A lower bound worked in full for triplet SbO⁻ at 2.3 Å, (4e, 4o)

The bond is stretched from 1.90 to 2.3 Å. H is the Coulomb Hamiltonian of 4 electrons in the 4 natural orbitals of a ³A₂ CASSCF/def2-SVP (core potential on Sb) solution, with 14 inner orbitals (7 a₁, 1 a₂, 3 b₁, 3 b₂) kept full.

Orbitals (C2v labels; main atomic weights):
1 (a₁): σ; O 2p 50%, Sb 5p 47%
2 (b₁), 3 (b₂): Sb 5pπ
4 (a₁): σ*; O 2p 49%, Sb 5p 43%

With E_pq = Σ_σ a†_pσ a_qσ, and leaving out the constant energy of the nuclei and inner orbitals, H = Σ h_pq E_pq + ½ Σ (pq|rs)(E_pq E_rs − δ_qr E_ps). The integrals below, rounded to whole millihartrees (mEh), define this finite model, whose lower bounds say nothing about the continuum. Those not related to them by permutation symmetry are zero.
h₁₁ = −1026, h₂₂ = −881, h₃₃ = −881, h₄₄ = −813, h₁₄ = 31
(11|11) = 412, (22|22) = 324, (33|33) = 324, (44|44) = 434, (11|22) = 262, (11|33) = 262, (11|44) = 414, (22|33) = 287, (22|44) = 266, (33|44) = 266
(12|12) = 10, (13|13) = 10, (14|14) = 157, (23|23) = 19, (24|24) = 13, (34|34) = 13
(11|14) = −103, (12|24) = 9, (13|34) = 9, (14|22) = 37, (14|33) = 37, (14|44) = −118

Enclose its lowest triplet energy E by a trial state and a certificate short enough to check.

Energy bounds are rounded outwards (lower ones down, upper ones up), and floors on eigenvalues and the certificate's constant are rounded down. Gaps come from the printed energies.

The determinant Φ with occupations |2110⟩ and parallel open spins has E₀ = 2h₁₁ + h₂₂ + h₃₃ + (11|11) + 2(11|22) + 2(11|33) + (22|33) − (12|12) − (13|13) − (23|23) = −2106. These orthogonal functions have its spin:
E₄₁²Φ/2, with coupling to Φ (14|14) = 157, lies −2h₁₁ + 2h₄₄ − (11|11) + (44|44) − 2(11|22) − 2(11|33) + 2(22|44) + 2(33|44) + (12|12) + (13|13) − (24|24) − (34|34) = 458 above it
E₂₁E₄₂Φ, with squared norm 2 and coupling to Φ −h₁₄ − (11|14) + 2(12|24) + (13|34) − (14|22) − (14|33) = 25
E₄₃E₃₁Φ, with squared norm 2 and coupling to Φ h₁₄ + (11|14) + (13|34) + (14|22) + (14|33) = 11
On Φ and these, H − E₀ has the lower triangle [0; 157, 458; 25, 4, 319; 11, −40, −153, 331]. The coefficients 1, −0.31, −0.09, −0.08 give E ≤ −2106 − 58.8479/1.1251 ≤ −2158.30. Full CI, which is numerically exact, gives E ≤ −2158.325, so the correlation energy E₀ − E is 52.325 mEh.

On 4 electrons, H is a sum over pairs of K = (h + h′)/3 + v, where h and h′ act on the pair's two electrons and v is their repulsion. A triplet has on average 2 singlet and 4 triplet pairs. Each costs at least K's lowest eigenvalue for its spin (the D condition). The normalized pair 11 has 2×(−1026)/3 + 412 = −272.0, and 12 has (−1026 − 881)/3 + 262 ± 10. Here are K's blocks, as rounded lower triangles, each with a floor on its eigenvalues that was proved by exact elimination.
Singlet 11, 14, 22, 33, 44: [−272.0; −131.1, −42.0; 10.0, 12.7, −263.3; 10.0, 12.7, 19.0, −263.3; 157.0, −152.3, 13.0, 13.0, −108.0] ≥ −372.6
Singlet 12, 24: [−363.7; 56.3, −285.7] ≥ −393.2
Singlet 13, 34: [−363.7; 56.3, −285.7] ≥ −393.2
Singlet 23: at least −281.4
Triplet 12, 24: [−383.7; −38.3, −311.7] ≥ −400.3
Triplet 13, 34: [−383.7; −38.3, −311.7] ≥ −400.3
Triplet 14: −356.0
Triplet 23: at least −319.4
So E ≥ −2×393.2 − 4×400.3 = −2387.6, a gap of 438% of the correlation energy.

Holes give the Q condition. The full shell has the Fock elements F₁₁ = −1026 + 412 + 2×262 − 10 + 2×262 − 10 + 2×414 − 157 = 1085, F₂₂ = −881 + 324 + 2×262 − 10 + 2×287 − 19 + 2×266 − 13 = 1031, F₃₃ = −881 + 324 + 2×262 − 10 + 2×287 − 19 + 2×266 − 13 = 1031, F₄₄ = −813 + 434 + 2×414 − 157 + 2×266 − 13 + 2×266 − 13 = 1330 and F₁₄ = −60, and the energy tr(h + F) = 876. Its 4 holes have −F for h and the same repulsion, and form 2 singlet and 4 triplet pairs.
Singlet 11, 14, 22, 33, 44: [−311.3; −117.4, −234.0; 10.0, 12.7, −363.3; 10.0, 12.7, 19.0, −363.3; 157.0, −138.6, 13.0, 13.0, −452.7] ≥ −566.3
Singlet 12, 24: [−433.3; 66.0, −508.0] ≥ −546.5
Singlet 13, 34: [−433.3; 66.0, −508.0] ≥ −546.5
Singlet 23: at least −381.4
Triplet 12, 24: [−453.3; −48.0, −534.0] ≥ −556.4
Triplet 13, 34: [−453.3; −48.0, −534.0] ≥ −556.4
Triplet 14: −548.0
Triplet 23: at least −419.4
So E ≥ 876 − 2×566.3 − 4×556.4 = −2482.2, a gap of 619%.

Subtracting squares first does better. Let γ_pq = ⟨E_pq⟩ and Γ_pq,rs = Σ_στ ⟨a†_pσ a†_qτ a_sτ a_rσ⟩ = Γ_qp,sr = Γ_rs,pq in a real state, so that ⟨H⟩ = Σ h_pq γ_pq + ½ Σ (pr|qs) Γ_pq,rs. ‖B‖² is ⟨B†B⟩ summed over any spin components, P†_pq = a†_p↑a†_q↓ + a†_q↑a†_p↓ (one term if p = q), and σ_pq = a†_p σ a_q with Pauli's matrices.
s₁ = ‖P†₁₁ − 0.75P†₁₄ + 0.33P†₄₄‖² = 2.2339 − 1.5625γ₁₁ − 0.6714γ₄₄ + 1.995γ₁₄ + 0.5Γ₁₁,₁₁ + 0.5625Γ₁₄,₁₄ + 0.5625Γ₁₄,₄₁ + 0.05445Γ₄₄,₄₄ − 1.5Γ₁₁,₁₄ + 0.33Γ₁₁,₄₄ − 0.495Γ₁₄,₄₄
s₂ = ‖σ₁₄ − 0.28σ₄₁ − 0.15σ₂₂ − 0.15σ₃₃‖² = 0.2352γ₁₁ + 0.0675γ₂₂ + 0.0675γ₃₃ + 3γ₄₄ − 2.1568Γ₁₄,₁₄ − 1.0784Γ₁₄,₄₁ − 0.0675Γ₂₂,₂₂ − 0.045Γ₂₃,₂₃ − 0.09Γ₂₃,₃₂ − 0.0675Γ₃₃,₃₃ + 1.68Γ₁₁,₄₄ + 0.432Γ₁₂,₂₄ + 0.216Γ₁₂,₄₂ + 0.432Γ₁₃,₃₄ + 0.216Γ₁₃,₄₃
s₃ = ‖P†₁₄ + 0.68P†₁₁ + 0.23P†₄₄‖² = 2.5153 − 1.4624γ₁₁ − 1.0529γ₄₄ − 1.82γ₁₄ + 0.2312Γ₁₁,₁₁ + Γ₁₄,₁₄ + Γ₁₄,₄₁ + 0.02645Γ₄₄,₄₄ + 1.36Γ₁₁,₁₄ + 0.1564Γ₁₁,₄₄ + 0.46Γ₁₄,₄₄
s₄ = ‖P†₃₃ + 0.2P†₁₁‖² = 1.04 − 0.04γ₁₁ − γ₃₃ + 0.02Γ₁₁,₁₁ + 0.5Γ₃₃,₃₃ + 0.2Γ₁₁,₃₃
s₅ = ‖P†₂₂ + 0.2P†₁₁‖² = 1.04 − 0.04γ₁₁ − γ₂₂ + 0.02Γ₁₁,₁₁ + 0.5Γ₂₂,₂₂ + 0.2Γ₁₁,₂₂

In ⟨H⟩ − 132s₁ − 34s₂ − 6.2s₃ − 23.1s₄ − 23.1s₅, these coefficients change:
constant: −2.2339×132 − 2.5153×6.2 − 1.04×23.1 − 1.04×23.1 ≥ −358.52
γ₁₁: −1026 + 1.5625×132 − 0.2352×34 + 1.4624×6.2 + 0.04×23.1 + 0.04×23.1 ≈ −816.83
γ₂₂: −881 − 0.0675×34 + 23.1 ≈ −860.2
γ₃₃: −881 − 0.0675×34 + 23.1 ≈ −860.2
γ₄₄: −813 + 0.6714×132 − 3×34 + 1.0529×6.2 ≈ −819.85
γ₁₄: 62 − 1.995×132 + 1.82×6.2 ≈ −190.06
Γ₁₁,₁₁: 206 − 0.5×132 − 0.2312×6.2 − 0.02×23.1 − 0.02×23.1 ≈ 137.64
Γ₁₄,₁₄: 414 − 0.5625×132 + 2.1568×34 − 6.2 ≈ 406.88
Γ₁₄,₄₁: 157 − 0.5625×132 + 1.0784×34 − 6.2 ≈ 113.22
Γ₂₂,₂₂: 162 + 0.0675×34 − 0.5×23.1 ≈ 152.75
Γ₂₃,₂₃: 287 + 0.045×34 = 288.53
Γ₂₃,₃₂: 19 + 0.09×34 = 22.06
Γ₃₃,₃₃: 162 + 0.0675×34 − 0.5×23.1 ≈ 152.75
Γ₄₄,₄₄: 217 − 0.05445×132 − 0.02645×6.2 ≈ 209.65
Γ₁₁,₁₄: −206 + 1.5×132 − 1.36×6.2 ≈ −16.43
Γ₁₁,₂₂: 10 − 0.2×23.1 = 5.38
Γ₁₁,₃₃: 10 − 0.2×23.1 = 5.38
Γ₁₁,₄₄: 157 − 0.33×132 − 1.68×34 − 0.1564×6.2 ≈ 55.35
Γ₁₂,₂₄: 18 − 0.432×34 ≈ 3.31
Γ₁₂,₄₂: 74 − 0.216×34 ≈ 66.66
Γ₁₃,₃₄: 18 − 0.432×34 ≈ 3.31
Γ₁₃,₄₃: 74 − 0.216×34 ≈ 66.66
Γ₁₄,₄₄: −236 + 0.495×132 − 0.46×6.2 ≈ −173.51
Sharing each, unrounded, among its equal moments gives new integrals, and a new K.
Singlet 11, 14, 22, 33, 44: [−269.27; −56.42, −25.46; 5.38, 12.73, −267.97; 5.38, 12.73, 19.00, −267.97; 55.35, −167.49, 13.00, 13.00, −127.27] ≥ −288.34
Singlet 12, 24: [−287.01; 3.31, −281.01] ≥ −288.48
Singlet 13, 34: [−287.01; 3.31, −281.01] ≥ −288.48
Singlet 23: at least −262.88
Triplet 12, 24: [−307.01; 0.00, −307.01] ≥ −307.02
Triplet 13, 34: [−307.01; 0.00, −307.01] ≥ −307.02
Triplet 14: at least −251.90
Triplet 23: at least −307.00
So E ≥ −358.52 − 2×288.48 − 4×307.02 = −2163.56, a gap of 10%, and with the short trial state −2163.56 ≤ E ≤ −2158.30.

What each square buys, with the weights optimized afresh each time:
square | E ≥ with those up to it | E ≥ with all but it
s₁ | −2198.5 | −2385
s₂ | −2170.2 | −2193.0
s₃ | −2170.2 | −2166.8
s₄ | −2170.2 | −2170.2
s₅ | −2163.4 | −2170.2

A semidefinite program over all squares of aa, a†a† and a†a (DQG) certifies −2160.67 (a gap of 4.5%, in 0.03 s). Adding T1 and T2′, the sums of two squares of cubic operators whose three-electron terms cancel, gives −2158.326 (exact but for rounding).